Three lower bounds compared for a particle on the 4-sphere

(a) A particle on the unit 4-sphere has H = −∇² + V with V = 6 cos θ + 2 cos²θ (ħ²/2m = 1), where θ is the angle from a pole. E₀ is its lowest energy. Bound E₀ by a solvable potential, by a factorization and by Temple's inequality.
(b) As in (a), with V = 6 cos θ + 6 cos²θ.

Bounds are rounded outwards (lower ones down, upper ones up), and energy variances are rounded up. Gaps, percentages and ratios of misses come from the rounded numbers as printed.

(a) The ground state has no node, so work among functions of θ alone. Here ∇²ψ = ψ″ + 3ψ′ cot θ, with weight sin³θ. With c = cos θ ∈ [−1, 1], V = 2c² + 6c.

Without V, level n is n(n + 3). Since
  V + 4 = 2c² + 6c + 4 = (c + 1)(2c + 4) ≥ 0
min–max gives E₀ ≥ −4.

For real W(θ), integrating ‖ψ′ + Wψ‖² by parts gives H = A†A + U, with A = d/dθ + W and U = V + div W − W², where div W = W′ + 3W cot θ. As A†A ≥ 0, E₀ ≥ inf U, and a number lies under U if the difference can be written with no negative term. With W = (bc + a) sin θ, U = b²c⁴ + 2abc³ + (a² − b² + 5b + 2)c² + (−2ab + 4a + 6)c − a² − b, and inf U is largest near a = −1.17 and b = −0.416. For W = (−2c/5 − 29/25) sin θ,
  div W = −2c² − 116c/25 + 2/5 and W² = −4c⁴/25 − 116c³/125 − 741c²/625 + 116c/125 + 841/625
  U = 4c⁴/25 + 116c³/125 + 741c²/625 + 54c/125 − 591/625
  U + 1 = (c + 1/4)²[(c + 1)(4c/25 + 86/125) + 159/2500] + (2c/625 + 297/40000) ≥ 0
so E₀ ≥ −1.

Let E₁ be the next level in this sector. Without V, level n is n(n + 3). Since
  V + 4 = 2c² + 6c + 4 = (c + 1)(2c + 4) ≥ 0
min–max gives E₁ ≥ 4 − 4 = 0. If E₁ ≥ ρ, then (H − E₀)(H − ρ) ≥ 0, so a state of mean energy η < ρ and variance σ² gives Temple's bounds η − σ²/(ρ − η) ≤ E₀ ≤ η.

For ψ = 1 − 5c/4 + 9c²/20, (H + 1)ψ = 9c⁴/10 + c³/5 − 11c²/20 − c/4 + 1/10. Averaging over the normalized measure, ⟨cⁿ⁺²⟩/⟨cⁿ⟩ = (n + 1)/(n + 5) and odd moments vanish, so ⟨c²⟩ = 1/5, ⟨c⁴⟩ = 3/35, ⟨c⁶⟩ = 1/21 and ⟨c⁸⟩ = 1/33. Then
  ‖ψ‖² = ⟨81c⁴/400 − 9c³/8 + 197c²/80 − 5c/2 + 1⟩ = 243/14000 + 197/400 + 1 = 10569/7000
  (ψ, (H + 1)ψ) = ⟨81c⁶/200 − 207c⁵/200 + 161c⁴/400 + 31c³/40 − 77c²/400 − 3c/8 + 1/10⟩ = 27/1400 + 69/2000 − 77/2000 + 1/10 = 807/7000
  ‖(H + 1)ψ‖² = ⟨81c⁸/100 + 9c⁷/25 − 19c⁶/20 − 67c⁵/100 + 153c⁴/400 + 63c³/200 − 19c²/400 − c/20 + 1/100⟩ = 27/1100 − 19/420 + 459/14000 − 19/2000 + 1/100 = 2909/231000
so η = −1 + (807/7000)/(10569/7000) = −3254/3523 and σ² = (2909/231000)/(10569/7000) − (269/3523)² < 0.00252. Thus E₀ ≥ −3254/3523 − 0.00252/(3254/3523) > −0.92638.

So −0.92638 ≤ E₀ ≤ −0.92364, a gap of 0.089% of the zero-point energy (3.08). Numerically (uncertified) E₀ ≈ −0.923829. On the same scale the lower bounds −4.00000, −1.00000 and −0.92638 miss it by 100%, 2.5% and 0.083%, and the upper by 0.0061%. Here Temple's inequality comes 0.076171/0.002551 ≈ 30 times closer than the factorization.

(b) With c = cos θ ∈ [−1, 1], V = 6c² + 6c.

Without V, level n is n(n + 3). Since
  V + 3/2 = 6c² + 6c + 3/2 = 6(c + 1/2)² ≥ 0
min–max gives E₀ ≥ −3/2.

With W = (bc + a) sin θ, U = b²c⁴ + 2abc³ + (a² − b² + 5b + 6)c² + (−2ab + 4a + 6)c − a² − b, and inf U is largest near a = −0.979 and b = −0.975. For W = (−c − 1) sin θ,
  div W = −5c² − 4c + 1 and W² = −c⁴ − 2c³ + 2c + 1
  U = c⁴ + 2c³ + c²
  U = c²(c + 1)² ≥ 0
so E₀ ≥ 0.

Without V, level n is n(n + 3). Since
  V + 3/2 = 6c² + 6c + 3/2 = 6(c + 1/2)² ≥ 0
min–max gives E₁ ≥ 4 − 3/2 = 5/2.

For ψ = 1 − c, Hψ = 2c − 6c³. Averaging over the normalized measure, ⟨cⁿ⁺²⟩/⟨cⁿ⟩ = (n + 1)/(n + 5) and odd moments vanish, so ⟨c²⟩ = 1/5, ⟨c⁴⟩ = 3/35 and ⟨c⁶⟩ = 1/21. Then
  ‖ψ‖² = ⟨c² − 2c + 1⟩ = 1/5 + 1 = 6/5
  (ψ, Hψ) = ⟨6c⁴ − 6c³ − 2c² + 2c⟩ = 18/35 − 2/5 = 4/35
  ‖Hψ‖² = ⟨36c⁶ − 24c⁴ + 4c²⟩ = 12/7 − 72/35 + 4/5 = 16/35
so η = (4/35)/(6/5) = 2/21 and σ² = (16/35)/(6/5) − (2/21)² = 164/441. Thus E₀ ≥ 2/21 − (164/441)/(5/2 − 2/21) = −6/101 > −0.060.

So 0.000 ≤ E₀ ≤ 0.096, a gap of 6.1% of the zero-point energy (1.57). Numerically (uncertified) E₀ ≈ 0.0732. On the same scale the lower bounds −1.500, 0.000 and −0.060 miss it by 100%, 4.7% and 8.5%, and the upper by 1.5%. Here the factorization comes 0.1332/0.0732 ≈ 1.8 times closer than Temple's inequality.